Density-matrix bounds for triplet TeS as its bond stretches, (8e, 6o)

The bond length is set to r = 1.9, 2.25, 2.7, 3.3, 3.8, 4.5 and 5.6 Å. At each point H is the Coulomb Hamiltonian of 8 electrons in the 6 natural orbitals of a ³A₂ CASSCF/def2-SVP (core potential on Te) solution, with 16 inner orbitals (9 a₁, 1 a₂, 3 b₁, 3 b₂) kept full. This finite model is defined by its integrals in double precision, and its lower bounds say nothing about the continuum.

Orbitals at 2.25 Å (C2v labels; main atomic weights):
1 (b₁), 2 (b₂): π; S 3p 55%, Te 5p 44%
3 (a₁): σ; S 3p 54%, Te 5p 43%
4 (b₁), 5 (b₂): π*; Te 5p 55%, S 3p 44%
6 (a₁): σ*; Te 5p 48%, S 3p 38%

E(r) is H's lowest triplet eigenvalue, in millihartree (mEh) from −664.392 hartree. The correlation energy will mean its depth below Φ, the high-spin determinant of these orbitals with most weight in that state. How do the lower bounds hold up along this path, and what do they prove about its shape?

Energy bounds are rounded outwards (lower ones down, upper ones up). The gaps and percentages that follow come from the printed numbers.

⟨H⟩ is linear in the one- and two-electron density matrices (the moments), so its minimum under conditions that every state obeys is a lower bound, here certified in interval arithmetic. The minimizing moments are called the optimum. With annihilators a, occupations n = a†a and their total N, ⟨B†B⟩ ≥ 0 for any linear combination B of monomials aa (D), a†a† (Q) or a†a (G). For aaa (T1) or a†aa (T2), the three-electron terms cancel in ⟨B†B + BB†⟩ ≥ 0. With S_z = S = 1, the sum rules are ⟨X(N↑ − 5)⟩ = ⟨X(N↓ − 3)⟩ = ⟨XS₊⟩ = 0 for X = 1 or a†a.

Full CI gives the trial state Ψ (³A₂), which is numerically exact, so the gaps below are the lower bounds' own slack.
r | natural occupations | weight of Φ | correlation energy | E ≤
1.9 Å | 1.98 1.98 1.98 1.02 1.02 0.02 | 0.97 | 26.6 | 50.536
2.25 Å | 1.95 1.95 1.95 1.04 1.04 0.05 | 0.93 | 47.4 | −47.360
2.7 Å | 1.89 1.89 1.88 1.11 1.11 0.12 | 0.84 | 82.8 | −21.062
3.3 Å | 1.68 1.68 1.58 1.32 1.32 0.43 | 0.53 | 145 | 25.482
3.8 Å | 1.98 1.98 1.23 1.02 1.02 0.77 | 0.41 | 110 | 34.617
4.5 Å | 2.00 2.00 1.08 1.00 1.00 0.92 | 0.30 | 152 | 35.894
5.6 Å | 2.00 2.00 1.01 1.00 1.00 0.99 | 0.26 | 184 | 36.158
At 3.3 Å, 3.8 Å, 4.5 Å and 5.6 Å, Φ is a poor reference. It may lie well above the Hartree–Fock determinant, which would make the relative gaps there look smaller.

Lower bounds, with each gap as a share of the correlation energy:
r | DQ | DQG | DQG+T1 | DQG+T1+T2
1.9 Å | −16.7 (253%) | 50.054 (1.8%) | 50.188 (1.3%) | 50.530 (0.023%)
2.25 Å | −181.8 (284%) | −48.997 (3.5%) | −48.631 (2.7%) | −47.483 (0.26%)
2.7 Å | −268 (298%) | −25.32 (5.1%) | −24.15 (3.7%) | −21.664 (0.73%)
3.3 Å | −345 (256%) | 20.61 (3.4%) | 22.45 (2.1%) | 24.818 (0.46%)
3.8 Å | −395 (391%) | 32.13 (2.3%) | 33.104 (1.4%) | 34.238 (0.34%)
4.5 Å | −438 (312%) | 35.497 (0.26%) | 35.663 (0.15%) | 35.785 (0.072%)
5.6 Å | −482 (282%) | 36.042 (0.063%) | 36.087 (0.039%) | 36.107 (0.028%)
mean seconds | 0.08 | 0.2 | 0.3 | 1.4

Next is the DQG optimum, uncertified. An eigenvalue is the least value of a condition's mean square over B with coefficients of norm 1 (– if above −10⁻⁵). At 3.3 Å, 3.8 Å, 4.5 Å and 5.6 Å another triplet is so close that the optimum may resemble a mixture of states.
r | DQG gap | largest difference from Ψ's occupations | T1 eigenvalue | T2 eigenvalue | gap closed by T1
1.9 Å | 0.482 | 0.0012 | −0.00042 | −0.00098 | 28%
2.25 Å | 1.637 | 0.0052 | −0.0014 | −0.0038 | 22%
2.7 Å | 4.258 | 0.018 | −0.0077 | −0.015 | 27%
3.3 Å | 4.872 | 0.10 | −0.040 | −0.066 | 38%
3.8 Å | 2.487 | 0.47 | −0.058 | −0.084 | 39%
4.5 Å | 0.397 | 0.36 | −0.052 | −0.071 | 42%
5.6 Å | 0.116 | 0.040 | −0.0057 | −0.0047 | 39%

At 2.25 Å, Ψ has the leading weights |222110⟩ 0.933, |112220⟩ 0.029, |121211⟩ 0.013 (digits are occupations of that point's natural orbitals, in order). The DQG optimum violates T1, for example on orbitals 1 [π], 3 [σ], 4 [π*] and 6 [σ*]. Take B₁ = a₆↓a₆↑a₄↓ and B₂ = a₆↓a₃↓a₁↑ (braces are anticommutators).
rounded mean of | Ψ | DQG
{B₁†, B₁} = n₄↓n₆↑n₆↓ + (1−n₄↓)(1−n₆↑)(1−n₆↓) = 1 − n₄↓ − n₆↑ − n₆↓ + n₄↓n₆↑ + n₄↓n₆↓ + n₆↑n₆↓ | 0.9352 | 0.9290
{B₂†, B₂} = n₁↑n₃↓n₆↓ + (1−n₁↑)(1−n₃↓)(1−n₆↓) | 0.0009 | 0.0001
{B₁†, B₂} = [n₆↓ + (1−n₆↓)]a†₄↓a†₆↑a₃↓a₁↑ = a†₄↓a†₆↑a₃↓a₁↑ | −0.0185 | −0.0217
In the last column the cross term's size exceeds the Cauchy–Schwarz limit √(0.9290×0.0001) = 0.0096. For B = B₁ + 27B₂, ⟨B†B + BB†⟩ = 0.9290 + 729×0.0001 − 54×0.0217 = −0.1699, against 0.5923 in Ψ. Alone, this 2×2 block gives E ≥ −48.969, closing 1.7% of the gap.

That optimum also violates T2, for example on orbitals 1 [π], 3 [σ], 4 [π*] and 6 [σ*]. Take B₁ = a†₆↑a₃↓a₁↓ and B₂ = a†₁↑a₄↓a₁↓.
rounded mean of | Ψ | DQG
{B₁†, B₁} = n₁↓n₃↓(1−n₆↑) + (1−n₁↓)(1−n₃↓)n₆↑ = n₆↑ + n₁↓n₃↓ − n₁↓n₆↑ − n₃↓n₆↑ | 0.9353 | 0.9289
{B₂†, B₂} = (1−n₁↑)n₁↓n₄↓ + n₁↑(1−n₁↓)(1−n₄↓) | 0.0004 | 0.0001
{B₁†, B₂} = [n₁↓ + (1−n₁↓)]a†₁↑a†₃↓a₆↑a₄↓ = a†₁↑a†₃↓a₆↑a₄↓ | −0.0185 | −0.0217
In the last column the cross term's size exceeds the Cauchy–Schwarz limit √(0.9289×0.0001) = 0.0096. For B = B₁ + 28B₂, ⟨B†B + BB†⟩ = 0.9289 + 784×0.0001 − 56×0.0217 = −0.2079, against 0.2129 in Ψ. Alone, this 2×2 block gives E ≥ −48.991, closing 0.4% of the gap.

At 3.3 Å, where the DQG gap is largest in mEh, Ψ has the leading weights |222110⟩ 0.534, |112220⟩ 0.176, |121211⟩ 0.076. The DQG optimum violates T1, for example on orbitals 1, 2 [π], 3 [σ], 4, 5 [π*] and 6 [σ*]. Take B₁ = a₆↓a₂↓a₁↓, B₂ = a₄↓a₃↓a₂↓ and B₃ = a₅↓a₃↓a₁↓.
rounded mean of | Ψ | DQG
{B₁†, B₁} = n₁↓n₂↓n₆↓ + (1−n₁↓)(1−n₂↓)(1−n₆↓) = 1 − n₁↓ − n₂↓ − n₆↓ + n₁↓n₂↓ + n₁↓n₆↓ + n₂↓n₆↓ | 0.243 | 0.261
{B₂†, B₂} = n₂↓n₃↓n₄↓ + (1−n₂↓)(1−n₃↓)(1−n₄↓) | 0.009 | 0.037
{B₃†, B₃} = n₁↓n₃↓n₅↓ + (1−n₁↓)(1−n₃↓)(1−n₅↓) | 0.009 | 0.037
{B₁†, B₂} = −[n₂↓ + (1−n₂↓)]a†₁↓a†₆↓a₄↓a₃↓ = −a†₁↓a†₆↓a₄↓a₃↓ | 0.043 | 0.110
{B₁†, B₃} = [n₁↓ + (1−n₁↓)]a†₂↓a†₆↓a₅↓a₃↓ = a†₂↓a†₆↓a₅↓a₃↓ | −0.043 | −0.110
{B₂†, B₃} = [n₃↓ + (1−n₃↓)]a†₂↓a†₄↓a₅↓a₁↓ = a†₂↓a†₄↓a₅↓a₁↓ | −0.009 | −0.014
For B = B₁ − B₂ + B₃, the last column gives ⟨B†B + BB†⟩ = 0.261 + 0.037 + 0.037 − 2×0.110 − 2×0.110 + 2×0.014 = −0.077, against 0.107 in Ψ. Alone, this 3×3 block gives E ≥ 20.79, closing 3.7% of the gap.

That optimum also violates T2, for example on orbitals 1 [π], 3 [σ], 4 [π*] and 6 [σ*]. Take B₁ = a†₁↓a₃↓a₃↑ and B₂ = a†₄↓a₆↓a₃↑.
rounded mean of | Ψ | DQG
{B₁†, B₁} = (1−n₁↓)n₃↑n₃↓ + n₁↓(1−n₃↑)(1−n₃↓) = n₁↓ − n₁↓n₃↑ − n₁↓n₃↓ + n₃↑n₃↓ | 0.245 | 0.280
{B₂†, B₂} = n₃↑(1−n₄↓)n₆↓ + (1−n₃↑)n₄↓(1−n₆↓) | 0.011 | 0.025
{B₁†, B₂} = [n₃↑ + (1−n₃↑)]a†₃↓a†₄↓a₆↓a₁↓ = a†₃↓a†₄↓a₆↓a₁↓ | −0.043 | −0.110
In the last column the cross term's size exceeds the Cauchy–Schwarz limit √(0.280×0.025) = 0.084. For B = B₁ + 2B₂, ⟨B†B + BB†⟩ = 0.280 + 4×0.025 − 4×0.110 = −0.060, against 0.117 in Ψ. Alone, this 2×2 block gives E ≥ 20.67, closing 1.2% of the gap.

At 5.6 Å, Ψ has the leading weights |221111⟩ 0.499, |222110⟩ 0.257, |220112⟩ 0.244. The DQG optimum violates T1, for example on orbitals 2, 4 [Te 5pπ]. For B = a₄↓a₄↑a₂↓, {B†, B} = n₂↓n₄↑n₄↓ + (1−n₂↓)(1−n₄↑)(1−n₄↓) = 1 − n₂↓ − n₄↑ − n₄↓ + n₂↓n₄↑ + n₂↓n₄↓ + n₄↑n₄↓ has the rounded mean 0.000 in Ψ, but −0.006 in that optimum. Alone, this inequality, the better of two tried, gives E ≥ 36.062, closing 17% of the gap.

One point's lower bound and another's upper bound enclose E(5.6 Å) − E(2.25 Å), which the trial energies put at 83.518.
conditions | at least | at most | width over that
DQG | 36.042 − (−47.360) = 83.402 | 36.158 − (−48.997) = 85.155 | 2.1%
DQG+T1 | 36.087 − (−47.360) = 83.447 | 36.158 − (−48.631) = 84.789 | 1.6%
DQG+T1+T2 | 36.107 − (−47.360) = 83.467 | 36.158 − (−47.483) = 83.641 | 0.21%
DQG proves that 2.25 Å is the lowest of these points in this orbital space, whereas DQ cannot rule out 2.7 Å, 3.3 Å, 3.8 Å, 4.5 Å or 5.6 Å.